Classical spins with off-diagonal and Dzyaloshinskii–Moriya terms on the pyrochlore lattice, with J₁, Γ₁, D₁ and J₃

The infinite pyrochlore lattice has sites (0,0,0), (1,1,0), (1,0,1), (0,1,1), repeated with periods (2,2,0), (2,0,2) and (0,2,2), with metric R² = x² + y² + z². Each site has a classical unit vector S in three dimensions, and each pair of class 1 has the energy J₁ S·S′ − Γ₁ n_αn_β(S_αS′_β + S_βS′_α) + D₁ n·(S×S′) and each pair of class 3 has the energy J₃ S·S′. For the separation (x, y, z) from S to S′, n is the shortest integer vector along it, and α, β are the axes on which n is not zero.

class | R² | example | pairs per site
1 | 2 | (0,0,0) to (1,1,0) | 3
3 | 8 | (0,0,0) to (−2,2,0), no site at its midpoint | 3

Bound the ground-state energy per site, E₀, for (J₁, Γ₁, D₁, J₃) = (1, 4, −4, 2), (2, 3, 1, 2), (1, −5, 5, −1) and (−3, −5, −1, 1).

Decimal bounds, including those on singular values, are rounded outwards (lower ones down, upper ones up). Gaps come from the printed bounds.

The Luttinger–Tisza method relaxes |S| = 1 on every site to ⟨|S|²⟩ = 1 on average. The energy is then a quadratic form in Fourier modes, so E₀ ≥ min λ(k), where λ is the lowest eigenvalue of Λ = ½ Σ M e^(ik·r), summed over the separations r from one sublattice to another, with M the matrix of a bond S·MS′. Here k·r = ux + vy + wz, and the sublattices are those of (0,0,0), (0,1,1), (1,0,1) and (1,1,0). The nonzero upper entries are
Λ(1x,1x) = Λ(1y,1y) = Λ(1z,1z) = J₃(cos(2u−2w) + cos(2u−2v) + cos(2v−2w))
Λ(1x,2x) = Λ(1y,2y) = Λ(1z,2z) = J₁ cos(v+w)
Λ(1x,2y) = Λ(1z,2x) = D₁ i sin(v+w)
Λ(1x,2z) = Λ(1y,2x) = −D₁ i sin(v+w)
Λ(1x,3x) = Λ(1y,3y) = Λ(1z,3z) = J₁ cos(u+w)
Λ(1x,3y) = Λ(1y,3z) = D₁ i sin(u+w)
Λ(1x,3z) = Λ(1z,3x) = −Γ₁ cos(u+w)
Λ(1x,4x) = Λ(1y,4y) = Λ(1z,4z) = J₁ cos(u+v)
Λ(1x,4y) = Λ(1y,4x) = −Γ₁ cos(u+v)
Λ(1x,4z) = Λ(1z,4y) = −D₁ i sin(u+v)
Λ(1y,2z) = Λ(1z,2y) = −Γ₁ cos(v+w)
Λ(1y,3x) = Λ(1z,3y) = −D₁ i sin(u+w)
Λ(1y,4z) = Λ(1z,4x) = D₁ i sin(u+v)
Λ(2x,2x) = Λ(2y,2y) = Λ(2z,2z) = J₃(cos(2u+2v) + cos(2u+2w) + cos(2v−2w))
Λ(2x,3x) = Λ(2y,3y) = Λ(2z,3z) = J₁ cos(u−v)
Λ(2x,3y) = Λ(2y,3x) = Γ₁ cos(u−v)
Λ(2x,3z) = Λ(2y,3z) = D₁ i sin(u−v)
Λ(2x,4x) = Λ(2y,4y) = Λ(2z,4z) = J₁ cos(u−w)
Λ(2x,4y) = Λ(2z,4y) = −D₁ i sin(u−w)
Λ(2x,4z) = Λ(2z,4x) = Γ₁ cos(u−w)
Λ(2y,4x) = Λ(2y,4z) = D₁ i sin(u−w)
Λ(2z,3x) = Λ(2z,3y) = −D₁ i sin(u−v)
Λ(3x,3x) = Λ(3y,3y) = Λ(3z,3z) = J₃(cos(2u+2v) + cos(2u−2w) + cos(2v+2w))
Λ(3x,4x) = Λ(3y,4y) = Λ(3z,4z) = J₁ cos(v−w)
Λ(3x,4y) = Λ(3x,4z) = −D₁ i sin(v−w)
Λ(3y,4x) = Λ(3z,4x) = D₁ i sin(v−w)
Λ(3y,4z) = Λ(3z,4y) = Γ₁ cos(v−w)
Λ(4x,4x) = Λ(4y,4y) = Λ(4z,4z) = J₃(cos(2u+2w) + cos(2u−2v) + cos(2v+2w))

Symmetric points of the zone, with some exact eigenvalues, are:
k₁ = (0°, 0°, 0°): 3J₃ − J₁ − Γ₁ (×5), 2Γ₁ + 3J₃ − J₁, and six more
k₂ = (90°, 0°, 0°): J₁ + Γ₁ − 2D₁ − J₃, Γ₁ − J₁ − J₃ (×2), J₁ + Γ₁ + 2D₁ − J₃, and eight more
k₃ = (90°, 45°, 0°)
k₄ = (45°, 45°, 45°)

For (1, 4, −4, 2), the largest singular value of M is at most 8.4032 in class 1 and 2 in class 3, so term by term E₀ ≥ −3·8.4032 − 3·2 ≥ −31.21.
In floating point, λ = 1, −15.5498, −13.6715, −9.3669 at the symmetric points. The least found is −15.5498, at k₂. A grid of N steps along each reciprocal period misses at most B(2π/N)²/8, where B sums bounds on Λ's second derivatives in those phases. With B = 81/4, the grids N = 8, 64, 8192 (refined only where needed, in interval arithmetic) each have the least λ = −15.5498, and so prove E₀ ≥ −17.2, −15.575, −15.5499, in 5 s.
Noncoplanar spins, optimized in the 8-site cell with periods (2,0,2), (2,0,−2), (0,4,0) (directions not listed), have energies per site, coupling by coupling, of (0.6621, −3.3241, −10.8878, −2) and E ≤ −15.5498. So −15.5499 ≤ E₀ ≤ −15.5498. Relative to the size of the upper bound, the gaps were 101% (terms) and 0.00064% (Luttinger–Tisza, all from the grid and rounding).

For (2, 3, 1, 2), the largest singular value of M is at most 5.275 in class 1 and 2 in class 3, so term by term E₀ ≥ −3·5.275 − 3·2 ≥ −21.83.
Here λ = 1, −7.2749, −7.5464, −7.1521 at the symmetric points. The least found is −8.1782, at k = (60.6°, 60.6°, 0°). With B = 33/2, the grids N = 8, 64, 8192 have the least λ = −8.0368, −8.1758, −8.1782, and so prove E₀ ≥ −9.4, −8.196, −8.1783, in 20 s. The eigenvector there would need |S|² = (0.04, 1.96, 1.96, 0.04) on the sublattices.
Noncoplanar spins, optimized in the 16-site cell with periods (4,0,0), (0,4,0), (2,2,4) (directions not listed), have energies (−1.70661, −2.91602, −0.82175, −2) and E ≤ −7.4443. So −8.1783 ≤ E₀ ≤ −7.4443. The gaps were 193% (terms) and 9.9% (Luttinger–Tisza).

For (1, −5, 5, −1), the largest singular value of M is at most 9.729 in class 1 and 1 in class 3, so term by term E₀ ≥ −3·9.729 − 3·1 ≥ −32.19.
Here λ = −14, −13, −11.1538, −11.9638 at the symmetric points. The least found is −14.3237, at k = (32.5°, 0°, 0°). With B = 99/4, the grids N = 8, 64 have the least λ = −14.3051, −14.3233, and so prove E₀ ≥ −16.3, −14.354, in 9 s. The eigenvector there is elliptical, with axis ratio 0.53 on the first sublattice.
Noncoplanar spins with periods (2,2,0), (2,0,2), (0,2,2), pointing along [1,1,1] at (0,0,0); [−1,−1,1] at (1,1,0); [−1,1,−1] at (1,0,1); [1,−1,−1] at (0,1,1), have energies (−1, −10, 0, −3) and E = −14. So −14.354 ≤ E₀ ≤ −14. The gaps were 130% (terms) and 2.5% (Luttinger–Tisza).

For (−3, −5, −1, 1), the largest singular value of M is at most 8.179 in class 1 and 1 in class 3, so term by term E₀ ≥ −3·8.179 − 3·1 ≥ −27.54.
Here λ = −10.3899, −11, −9.4412, −14.3589 at the symmetric points. The least found is −14.3589, at k₄. With B = 69/4, the grids N = 8, 64, 8192 each have the least λ = −14.3589, and so prove E₀ ≥ −15.7, −14.380, −14.3590, in 4 s. The eigenvector at (45°, 45°, 45°) would need |S|² = (0, 4/3, 4/3, 4/3) on the sublattices.
Noncoplanar spins, optimized in the 16-site cell with periods (2,0,2), (2,4,−2), (−2,4,2) (directions not listed), have energies (−5.03567, −7.59698, −0.03892, −0.99445) and E ≤ −13.6660. So −14.3590 ≤ E₀ ≤ −13.6660. The gaps were 102% (terms) and 5.1% (Luttinger–Tisza).